Bounds on the magnetization curve of the spin-1 Heisenberg antiferromagnet on the frustrated bilayer square lattice, J = (1/5, 1, 1/5)

Spins 1 sit on the infinite frustrated bilayer square lattice. Its 2D cell has two sites (A1, A2), and A1(1,0) is A1 shifted by (1,0) cells. Each cell's nine bonds form three symmetry classes:
class 1, J₁ = 1/5: A1–A1(1,0), A1–A1(0,1), A2–A2(1,0), A2–A2(0,1) (in a layer, making separate nets)
class 2, J₂ = 1: A1–A2 (rungs, making dimers)
class 3, J₃ = 1/5: A1–A2(1,0), A1–A2(−1,0), A1–A2(0,1), A1–A2(0,−1) (diagonals between the layers, making separate nets)
H = Σ J Sᵢ·Sⱼ − h Σ Sᶻᵢ counts each bond once, with ħ = 1. Bound the ground-state energy per site e at every h ≥ 0, and the field h* at which all spins become polarized.

Decimal bounds and ranges are rounded outwards (lower ends down, upper ends up). Gaps come from the rounded bounds.

Let c₁, c₂, c₃ be the mean of ⟨S·S⟩ over each class, and m that of ⟨Sᶻ⟩. Then e = (2/5)c₁ + (1/2)c₂ + (2/5)c₃ − hm. A piece with total spin T has Tᶻ ≤ T, so any rising line under its levels, plotted against T, is an operator inequality in Tᶻ. Averaged over the piece's symmetry copies, it holds for these means in any state. S₁, S₂, … are a piece's spins as listed, and a sum of spins shares its letter with its quantum number.

The bond A1–A1(1,0) has levels −2, −1, 1 at T = 0, 1, 2, so c₁ ≥ max[−2, 2m − 2, 4m − 3].
The bond A1–A2 likewise gives c₂ ≥ max[−2, 2m − 2, 4m − 3].
The bond A1–A2(1,0) likewise gives c₃ ≥ max[−2, 2m − 2, 4m − 3].
(a) On the tetrahedron {A1, A2, A1(1,0), A2(1,0)}, T = S₁+S₂+S₃+S₄ gives S₁·S₂ + S₁·S₃ + S₁·S₄ + S₂·S₃ + S₂·S₄ + S₃·S₄ = (1/2)T(T+1) − 4. Its lowest level for each T is −4, −3, −1, 2, 6 at T = 0, 1, 2, 3, 4, and Tᶻ averages to 4m. So
  2c₁ + 2c₂ + 2c₃ ≥ max[−4, 4m − 4, 8m − 5, 12m − 7, 16m − 10].

Minimizing e under these, with c₁ ≤ 1, c₂ ≤ 1, c₃ ≤ 1 and |m| ≤ 1, gives a broken line:
h | optimal c₁, c₂, c₃ | optimal m | e ≥
0 to 1 | 1, −2, −1 | 0 | −1
1 to 9/5 | 1, −3/2, −1 | 1/4 | −3/4 − (1/4)h
9/5 to 14/5 | 1, −1, −1/2 | 1/2 | −3/10 − (1/2)h
14/5 to 18/5 | 1, 0, 0 | 3/4 | 2/5 − (3/4)h
above 18/5 | 1, 1, 1 | 1 | 13/10 − h
As e is concave in h, and its slope is at least −1, only the corners need proof, each by a positive combination of the inequalities:
  h = 0: e = (1/10)c₂ + (2/5)(c₁ + c₂ + c₃) ≥ −1/5 − 4/5 = −1
  h = 1: e = (1/10)(c₂ − 2m) + (2/5)(c₁ + c₂ + c₃ − 2m) ≥ −1/5 − 4/5 = −1
  h = 9/5: e = (1/10)(c₂ − 2m) + (2/5)(c₁ + c₂ + c₃ − 4m) ≥ −1/5 − 1 = −6/5
  h = 14/5: e = (1/10)(c₂ − 4m) + (2/5)(c₁ + c₂ + c₃ − 6m) ≥ −3/10 − 7/5 = −17/10
  h = 18/5: e = (1/10)(c₂ − 4m) + (2/5)(c₁ + c₂ + c₃ − 8m) ≥ −3/10 − 2 = −23/10

Trial states give upper bounds. In the cone state the spins have azimuth 0° at A1, 180° at A2 in every cell, and one polar angle θ. So e ≤ −(1/2) sin²θ + (13/10) cos²θ − h cos θ, which is least at cos θ = (5/18)h, up to 1.
State 1 has each class-2 bond at its lowest level with T = Tᶻ = 0: c₁ = 0, c₂ = −2, c₃ = 0 and m = 0, so e ≤ −1.
State 2 has each class-2 bond at its lowest level with T = Tᶻ = 1: c₁ = 1/4, c₂ = −1, c₃ = 1/4 and m = 1/2, so e ≤ −3/10 − (1/2)h.
State 3 has all spins up: c₁ = 1, c₂ = 1, c₃ = 1 and m = 1, so e ≤ 13/10 − h.

The pieces are added one at a time below. Gaps are relative to 1.000, the size of the trial energy at h = 0. The last column is what the inequalities allow once e is at most the trial energy, before that is rounded.
h | e ≥ from bonds | with (a) | e ≤ | gap | m over its saturated value
0 | −2.600 | −1.000 | −1.000 (state 1) | 0% | ≤ 0.00
1 | −2.600 | −1.000 | −1.000 (state 1) | 0% | ≤ 0.25
2 | −2.600 | −1.300 | −1.300 (state 2) | 0% | 1/2
3 | −2.800 | −1.850 | −1.800 (state 2) | 5.0% | 0.50 to 0.84

For 0 < h < 1 the lower bound meets state 1, which proves a magnetization plateau at m = 0. For 9/5 < h < 14/5 the lower bound meets state 2, which proves a magnetization plateau at m = 1/2, or 1/2 of saturation. Above h = 18/5 the lower bound equals the polarized state's energy, so h* ≤ 18/5 = 3.6. The cone is lower than that state up to h = 18/5. So h* = 18/5 exactly.